The second electron miniband of a nonpolar ZnO/MgZnO superlattice with four layers in 7.5 nm

At zero in-plane momentum, an electron's envelope u(z) has H = −(d/dz) p (d/dz) + V, with p = (38.1/m) meV nm² for a relative mass m. These model layers repeat without end:

layer | material | d (nm) | V (meV) | m
1 | Mg0.3Zn0.7O | 0.5 | 420 | 0.3
2 | ZnO | 3.5 | 0 | 0.24
3 | Mg0.3Zn0.7O | 0.5 | 420 | 0.3
4 | ZnO | 3 | 0 | 0.24

Enclose miniband 2 for all Bloch vectors, in meV.

All bounds are rounded outwards (lower ones down, upper ones up). Widths, gaps and percentages come from the printed bounds.

A free (Neumann) cut lets u jump, so it can only lower the levels. A hard (Dirichlet) one forces u = 0, and can only raise them. Neither leaves any dependence on the Bloch vector. Cutting all four interfaces leaves boxes with levels V + p(jπ/d)², from j = 0 if free and j = 1 if hard. Here p ≈ 127.0, 158.8, 127.0, 158.8 and pπ²/d² ≈ 5014, 127.9, 5014, 174.1. Rounded outwards, the free levels start 0, 0, 127 and the hard ones 128, 175, 512.

Cutting through the middles of layers 1 and 3 leaves two wells.

between layers | lowest free levels ≥ | lowest hard levels ≤
1 and 3 | 38.1, 185.0 | 94.0, 376.7
3 and 1 | 45.5, 230.3 | 122.1, 489.8

Sorted, these put miniband 2 in [45.5, 122.1] and miniband 3 above 185.0, which proves a gap between them.

Each level is certified by a count. A layer's solution with end values u and w gives ⟨H − E⟩ = a(u² + w²) − 2buw, where q = √(|E − V|/p), a = pq cot qd and b = pq/sin qd (hyperbolic if E < V). Adding these forms gives an exact Schur complement, a cyclic matrix in which neighbouring interfaces couple by −b (the last by +b if u is antiperiodic). So the levels below E number Σ ⌊qd/π⌋, over layers with E > V, plus that matrix's negative pivots (Wittrick–Williams).

By Floquet theory the bottom of miniband 2 is the second antiperiodic level. At E = 70.4, with p and q unrounded in the later columns:

layer | E − V | q | qd | a | b
1 | −349.6 | 1.6591 | 0.830 | 309.76 | 227.05
2 | 70.4 | 0.6659 | 2.331 | −100.47 | 145.84
3 | −349.6 | 1.6591 | 0.830 | 309.76 | 227.05
4 | 70.4 | 0.6659 | 1.998 | −48.10 | 116.14

From the interface before layer 1, the diagonal is 261.66, 209.29, 209.29, 261.66 and the corner entry 116.14. These rounded entries have pivots 262, 12.3, −1524, 0.71, of the same signs as the exact ones, so the count is 0 + 1 = 1 and the bottom is above 70.4.

The top of miniband 2 is the second periodic level. At E = 108:

layer | E − V | q | qd | a | b
1 | −312 | 1.5674 | 0.784 | 303.99 | 229.75
2 | 108 | 0.8248 | 2.887 | −502.82 | 519.59
3 | −312 | 1.5674 | 0.784 | 303.99 | 229.75
4 | 108 | 0.8248 | 2.474 | −166.24 | 211.62

From the interface before layer 1, the diagonal is 137.75, −198.83, −198.83, 137.75 and the corner entry −211.62. These rounded entries have pivots 138, −582, 265, −0.79, of the same signs as the exact ones, so the count is 0 + 2 = 2 and the top is below 108.

Bisecting on the same count gives the levels for each choice of cut:

cut at | bottom ≥ | top ≤ | excess over the last row's width | time
every interface | 0 | 175 | 367% | –
every barrier | 45.5 | 122.1 | 104% | 0.2 s
middle of layer 1 only | 66.0 | 109.3 | 15% | 73 ms on average
middle of layer 2 only | 59 | 204 | 287% | –
middle of layer 3 only | 66.0 | 109.3 | 15% | –
middle of layer 4 only | 70 | 204 | 257% | –
no cut | 70.48 | 107.98 | – | 53 ms

The free cut in layer 1 loses about 4.5 at the bottom. Adding γu² just after it and subtracting γu² just before it changes nothing in the uncut crystal, but makes the bound 69.53 at γ = −59, 70.48 at γ = −120 and 68.93 at γ = −240 meV nm. These γ are chosen from the uncut crystal's edge state, as about half, once and twice its p(du/dz)/u ≈ −118 there.

With no cut, the bottom is also at most 70.49 and the top at least 107.97, so the width lies in [37.48, 37.50]. Miniband 1 ends in [59.59, 59.60], so the gap below lies in [10.88, 10.90]. Miniband 3 starts in [203.52, 203.53], so the gap above lies in [95.54, 95.56].